Driven two-photon Jaynes–Cummings model: bounds on ⟨σz⟩

A doublet (σz = ±1, σ₊ = σ₋† = |↑⟩⟨↓|) couples to an untruncated oscillator a. In units of a's quantum,
H = a†a + 0.5σz + 0.3(a²σ₊ + a†²σ₋) + 0.5(σ₊ + σ₋).
Enclose ⟨σz⟩ in the lowest of the states that H connects to |0,↓⟩ (no quanta).

Bounds are rounded outwards (lower ones down, upper ones up), and pivots are rounded down. Widths come from the printed numbers.

a²σ₊ annihilates |0,↓⟩, and σ₊ and a†²σ₋ alternately generate |0,↓⟩, |0,↑⟩, |2,↓⟩, |2,↑⟩, |4,↓⟩, …. In this chain d(n) = ⟨n|H|n⟩ and β(n) = ⟨n−1|H|n⟩², counting sites from 0.
|2j,↓⟩: d(2j) = 2j − 0.5, β(2j) = 0.09(2j)(2j−1).
|2j,↑⟩: d(2j+1) = 2j + 0.5, β(2j+1) = 0.25.
Thus d = −0.5, 0.5, 1.5, 2.5, 3.5, 4.5, 5.5, 6.5, … and β = 0, 0.25, 0.18, 0.25, 1.08, 0.25, 2.7, 0.25, ….

The lowest state is a trial state for H + εσz, whose lowest level therefore obeys E(ε) ≤ E(0) + ε⟨σz⟩. So E(0) is needed from above, and E(±ε) from below. The state ψ = (100, −44, 9, −1) has Σψ² = 12018 and Σdψ² = −5000 + 968 + 121.5 + 2.5 = −3908, and the links subtract 2(4400√0.25 + 396√0.18 + 9√0.25) ≥ 4745, so ⟨H⟩ ≤ (−3908 − 4745)/12018 ≤ −0.72. Its own value of σz, (−10000 + 1936 − 81 + 1)/12018 ≈ −0.678, is no bound.

For ε = 0.05, d(2j) = 2j − 0.55 and d(2j+1) = 2j + 0.55. For any weight q > 0, a link can lower the energy by at most qψ(n)² + (β/q)ψ(n−1)², by a completed square. So H ≥ diag R, with R(n) = d(n) − q(n) − β(n+1)/q(n+1) and q(0) = 0. The weights q(2j) = 0.9(2j) and q(2j+1) = 2.5 give
R(2j) = 2j − 0.55 − 0.9(2j) − 0.1 = 0.2j − 0.65,
R(2j+1) = 2j + 0.55 − 2.5 − 0.1(2j+1) = 1.8j − 2.05.
Beyond site 3, R(n) ≥ R(4) = −0.25 ≥ x = −0.7551, so there the pivots of H − x, eliminated inwards by p(n) = d(n) − x − β(n+1)/p(n+1), are at least q(n). From q(4) = 3.6, rounding down:
p(3): 3.3051 − 1.08/3.6 → 3.0051
p(2): 2.2051 − 0.25/3.0051 → 2.1219
p(1): 1.3051 − 0.18/2.1219 → 1.2202
p(0): 0.2051 − 0.25/1.2202 → 0.0002
All are positive, so E(0.05) ≥ −0.7551.

For ε = −0.05, d(2j) = 2j − 0.45 and d(2j+1) = 2j + 0.45. The same q gives R(2j) = 0.2j − 0.55 and R(2j+1) = 1.8j − 2.15. Beyond site 3, R(n) ≥ R(4) = −0.15 ≥ x = −0.6874, and from q(4) = 3.6:
p(3): 3.1374 − 1.08/3.6 → 2.8374
p(2): 2.2374 − 0.25/2.8374 → 2.1492
p(1): 1.1374 − 0.18/2.1492 → 1.0536
p(0): 0.2374 − 0.25/1.0536 → 0.0001
So E(−0.05) ≥ −0.6874.

Hence ⟨σz⟩ ≥ (−0.7551 + 0.72)/0.05 = −0.702 and ⟨σz⟩ ≤ (−0.72 + 0.6874)/0.05 = −0.652. With more digits in the energies:
last site kept | ε | lower | upper | width/range of σz
1 | ±0.1 | −0.87 | −0.46 | 0.21
1 | ±0.01 | −2.24 | 0.90 | 1.6
1 | ±0.001 | −16.3 | 15.0 | 16
3 | ±0.1 | −0.714 | −0.632 | 0.041
3 | ±0.01 | −0.687 | −0.668 | 0.0095
3 | ±0.001 | −0.73 | −0.62 | 0.055
6 | ±0.1 | −0.713 | −0.633 | 0.040
6 | ±0.01 | −0.6811 | −0.6731 | 0.0040
6 | ±0.001 | −0.67751 | −0.67671 | 4.0e-4

The curvature −E″(0) ≈ 0.79 adds about 0.79|ε| to the width at small ε, while errors in the energies are divided by |ε|. From the row with last site 6 and ε = ±0.001, −0.67751 ≤ ⟨σz⟩ ≤ −0.67671.